The size of the ground state of a wine-bottle well, from energies alone

In the continuum in three dimensions, H = −∇² + V(r) (ħ = 1, mass ½), with V(r) = −3(1 + 2r²)e^(−r²). Without its wavefunction, bound the ground state's kinetic energy ⟨T⟩, ⟨r²⟩, ⟨1/r⟩, the probability P of r < 1, and the polarizability α, defined by the second-order shift −½αF² under a potential Fz. Each gap is relative to the middle of its interval.

Bounds are rounded outwards (lower ones down, upper ones up), and the least transition energy Δ is rounded down. Gaps and other percentages come from the printed numbers.

Validated node counts give −1.200374 < E < −1.200373 for the ground state, and find no p level below the threshold 0. So every dipole transition costs at least Δ = 1.20037. The Thomas–Reiche–Kuhn sum Σ(Eₙ − E)|⟨n|z|0⟩|² = 1 then gives ⟨r²⟩ ≤ 3/Δ ≤ 2.4993 and ⟨T⟩ ≥ 3Δ/4 ≥ 0.90027 (Bertlmann–Martin).

For any f, the ground-state energy E(δ) of H + δf is concave in δ, with slope ⟨f⟩ at 0. So ⟨f⟩ lies between (E(δ) − E)/δ and (E − E(−δ))/δ, which need only lower bounds on E(±δ) and the upper bound on E. A numerical wavefunction was used to choose the size of δ, but any δ gives valid bounds.

For f = T, which changes the mass:
δ | E(δ) above | lower | E(−δ) above | upper | gap
0.1 | −1.0830 | 1.17 | −1.3280 | 1.28 | 9.0%
0.02 | −1.176119 | 1.212 | −1.225037 | 1.234 | 1.8%
0.004 | −1.195491 | 1.2205 | −1.205274 | 1.2253 | 0.39%

For f = r², H − δf is unbounded below, which gives no upper bound:
δ | E(δ) above | lower
0.1 | −1.0223 | 1.78
0.02 | −1.162632 | 1.887
0.004 | −1.192708 | 1.9162

For f = 1/r:
δ | E(δ) above | lower | E(−δ) above | upper | gap
0.1 | −1.09771 | 1.026 | −1.30488 | 1.046 | 1.9%
0.02 | −1.179695 | 1.0339 | −1.221127 | 1.0377 | 0.37%
0.004 | −1.196233 | 1.0350 | −1.204519 | 1.0365 | 0.14%

For P, f is 1 inside r = 1 and 0 outside:
δ | E(δ) above | lower | E(−δ) above | upper | gap
0.5 | −1.02640 | 0.347 | −1.39629 | 0.392 | 12%
0.1 | −1.163834 | 0.3653 | −1.237794 | 0.3743 | 2.4%
0.02 | −1.192996 | 0.3688 | −1.207788 | 0.3708 | 0.54%

From ⟨T⟩ ≤ 1.2253, Heisenberg's inequality gives ⟨r²⟩ ≥ 2.25/⟨T⟩ ≥ 1.8362, and its Coulomb version gives ⟨1/r⟩ ≤ √⟨T⟩ ≤ 1.1070. The first is exact for a Gaussian and the second for an exponential. At the uncertified true values, ⟨T⟩ ≈ 1.2229, ⟨r²⟩ ≈ 1.9247 and ⟨1/r⟩ ≈ 1.0358, these two inequalities miss by 4.4% and 6.8%, while the sum rule misses ⟨r²⟩ by 30% and ⟨T⟩ by 26%.

Altogether 1.9162 ≤ ⟨r²⟩ ≤ 2.4993. Since α = 2Σ|⟨n|z|0⟩|²/(Eₙ − E), Cauchy–Schwarz with the sum rule gives α ≥ ⟨r²⟩²/4.5 ≥ 0.81 (Kirkwood), and replacing each denominator by Δ gives α ≤ 2⟨r²⟩/(3Δ) ≤ 1.39.

The same steps for other parameters, each with its own small δ:
- V = −12(1 + 2r²)e^(−r²) has Δ = 3.5301 and 2.647 ≤ ⟨T⟩ ≤ 2.717, so 0.8281 ≤ ⟨r²⟩ ≤ 0.8499, which miss the uncertified 0.84503 by 2.0% and 0.58%. Concavity gives ⟨r²⟩ ≥ 0.8439, so 0.158 ≤ α ≤ 0.161.
- V = −50(1 + 2r²)e^(−r²) has Δ = 5.092 and 3.819 ≤ ⟨T⟩ ≤ 4.437, so 0.5070 ≤ ⟨r²⟩ ≤ 0.5892, which miss the uncertified 0.56882 by 11% and 3.6%. Concavity gives ⟨r²⟩ ≥ 0.5684, so 0.0717 ≤ α ≤ 0.0772.